Ground-state bootstrap of a tetrahedron of quartic oscillators

On the whole of ℝ⁴, with ħ = 1, H = ½(p_x² + p_y² + p_z² + p_w²) + V and
  V = (x² + y² + z² + w²) + 0.1(x⁴ + y⁴ + z⁴ + w⁴) + [(x − w)² + (x − y)² + (x − z)² + (y − w)² + (y − z)² + (z − w)²] − (x + y + z + w).
Bound the ground energy E₀ on both sides.

Bounds, including derived ones, are rounded outwards (lower ones down, upper ones up). Widths, growth factors and percentages come from the printed numbers, and keep two significant digits.

Expanded, V = 0.1x⁴ + 0.1y⁴ + 0.1z⁴ + 0.1w⁴ + 4x² − 2xy − 2xz − 2xw + 4y² − 2yz − 2yw + 4z² − 2zw + 4w² − x − y − z − w. The ground state is invariant under (z, w) → (w, z), (y, z) → (z, y) and (x, y) → (y, x). The partial derivatives of V are
  V_x = 0.4x³ + 8x − 2y − 2z − 2w − 1
  V_y = 0.4y³ − 2x + 8y − 2z − 2w − 1
  V_z = 0.4z³ − 2x − 2y + 8z − 2w − 1
  V_w = 0.4w³ − 2x − 2y − 2z + 8w − 1
Stationarity, ⟨[H, O]⟩ = 0, gives
  O = xp_x: ⟨p_x²⟩ = 0.4⟨x⁴⟩ + 8⟨x²⟩ − 2⟨xy⟩ − 2⟨xz⟩ − 2⟨xw⟩ − ⟨x⟩
  O = p_x: 0.4⟨x³⟩ + 8⟨x⟩ − 2⟨y⟩ − 2⟨z⟩ − 2⟨w⟩ − 1 = 0
So E₀ = ⟨ε⟩, with ε = 0.3x⁴ + 0.3y⁴ + 0.3z⁴ + 0.3w⁴ + 8x² − 4xy − 4xz − 4xw + 8y² − 4yz − 4yw + 8z² − 4zw + 8w² − 1.5x − 1.5y − 1.5z − 1.5w.

Every state has ⟨O†O⟩ ≥ 0, and the ground state also has ⟨O†[H, O]⟩ ≥ 0, as O cannot lower its energy. For O = ∂_x + W, with a polynomial W, these are ⟨P⟩ ≥ 0 and ⟨N⟩ ≥ 0, where
  P = xV_x + W² − W_x, N = ½V_xx − 2WV_x + 0.5|∇W|², and likewise in the other variables.

From above:
  O = ∂_x + 2.9x: N₁ = −2.32x⁴ − 45.8x² + 11.6xy + 11.6xz + 11.6xw + 5.8x + 8.205
  O = ∂_y + 2.9y: N₂ = −2.32y⁴ + 11.6xy − 45.8y² + 11.6yz + 11.6yw + 5.8y + 8.205
  O = ∂_z + 2.9z: N₃ = −2.32z⁴ + 11.6xz + 11.6yz − 45.8z² + 11.6zw + 5.8z + 8.205
  O = ∂_w + 2.9w: N₄ = −2.32w⁴ + 11.6xw + 11.6yw + 11.6zw − 45.8w² + 5.8w + 8.205
  −ε − 0.174N₁ − 0.174N₂ − 0.174N₃ − 0.174N₄ − 0.223V_x − 0.223V_y − 0.223V_z − 0.223V_w = 0.10368x⁴ + 0.10368y⁴ + 0.10368z⁴ + 0.10368w⁴ − 0.0892x³ − 0.0892y³ − 0.0892z³ − 0.0892w³ − 0.0308x² − 0.0368xy − 0.0368xz − 0.0368xw − 0.0308y² − 0.0368yz − 0.0368yw − 0.0308z² − 0.0368zw − 0.0308w² + 0.0448x + 0.0448y + 0.0448z + 0.0448w − 4.81868
This is −4.94 plus a sum of squares, whose exact Gram matrix has size 9.
Hence E₀ ≤ 4.94.

Give weight 1 to x, y, z and w and weight 2 to each momentum. Both conditions, for all O up to a total weight, and stationarity, for products of two such O, form a semidefinite program in the moments. Its least and greatest ⟨H⟩ bound E₀, and its duals are checked exactly. The width between the bounds is relative to the zero-point energy, E₀ − min V ≈ 5.60.

constraints | free moments | lower | upper | width | seconds
⟨V⟩ with position moments only | 11 | −0.9772 | none | — | 0.04
weight 2, without ⟨O†[H, O]⟩ ≥ 0 | 10 | 4.590 | none | — | 0.06
weight 2 (19 operators) | 14 | 4.590 | 4.656 | 0.012 | 0.1
weight 3 (55 operators) | 41 | 4.620580 | 4.62078 | 3.6×10⁻⁵ | 0.6
weight 4 (140 operators) | 88 | 4.62059803 | 4.62059807 | 7.1×10⁻⁹ | 4

Trial states give E₀ ≤ 4.804 (Hartree product) and E₀ ≤ 4.62059850 (15 oscillator states a variable). The bootstrap's upper bound passes the first at weight 2.

With constraints left out at weight 3, each bound's distance from the opposite end of the best interval, [4.62059803, 4.62059807], grows by the factor in brackets:

restriction | lower | upper
momenta appear in no product | 4.62029 (×17) | 4.638 (×96)
no O above weight 2 mixes variables | 4.62040 (×11) | 4.6217 (×6.1)
no O above weight 2 mixes three variables | 4.620580 (×1.0) | 4.62078 (×1.0)
⟨O†O⟩ only without momenta | 2.69 (×1.1×10⁵) | 4.633 (×68)
⟨O†[H, O]⟩ ≥ 0 only to weight 2, stationarity kept | 4.590 (×1700) | 4.656 (×190)

The same constraints bound other means. The further columns are uncertified.

mean of | certified at weight 3 | a loose optimum at weight 2, without ⟨O†[H, O]⟩ ≥ 0 | Hartree product state
x | [0.43325, 0.43328] | 0.43 | 0.44
x² | [0.38355, 0.38361] | 0.39 | 0.36
xy | [0.22891, 0.22896] | 0.23 | 0.19
x⁴ | [0.36639, 0.36701] | 0.30 | 0.32
p_x² | [1.40841, 1.40852] | 1.39 | 1.45

The variance of x is at least 0.195, so the dipole sum rule makes its polarizability at least 4 × 0.195² ≥ 0.152. A Gaussian with variances 0.17, 0.17, 0.17 and 0.17, centred at (0.44, 0.44, 0.44, 0.44), gives E₀ ≤ 4.805, above the best upper bound by 3.3% of the zero-point energy. The harmonic approximation min V + ½Σω, with min V ≈ −0.9772 and ω ≈ 1.508, 3.205, 3.205, 3.205, gives 4.5843, which is provably too low.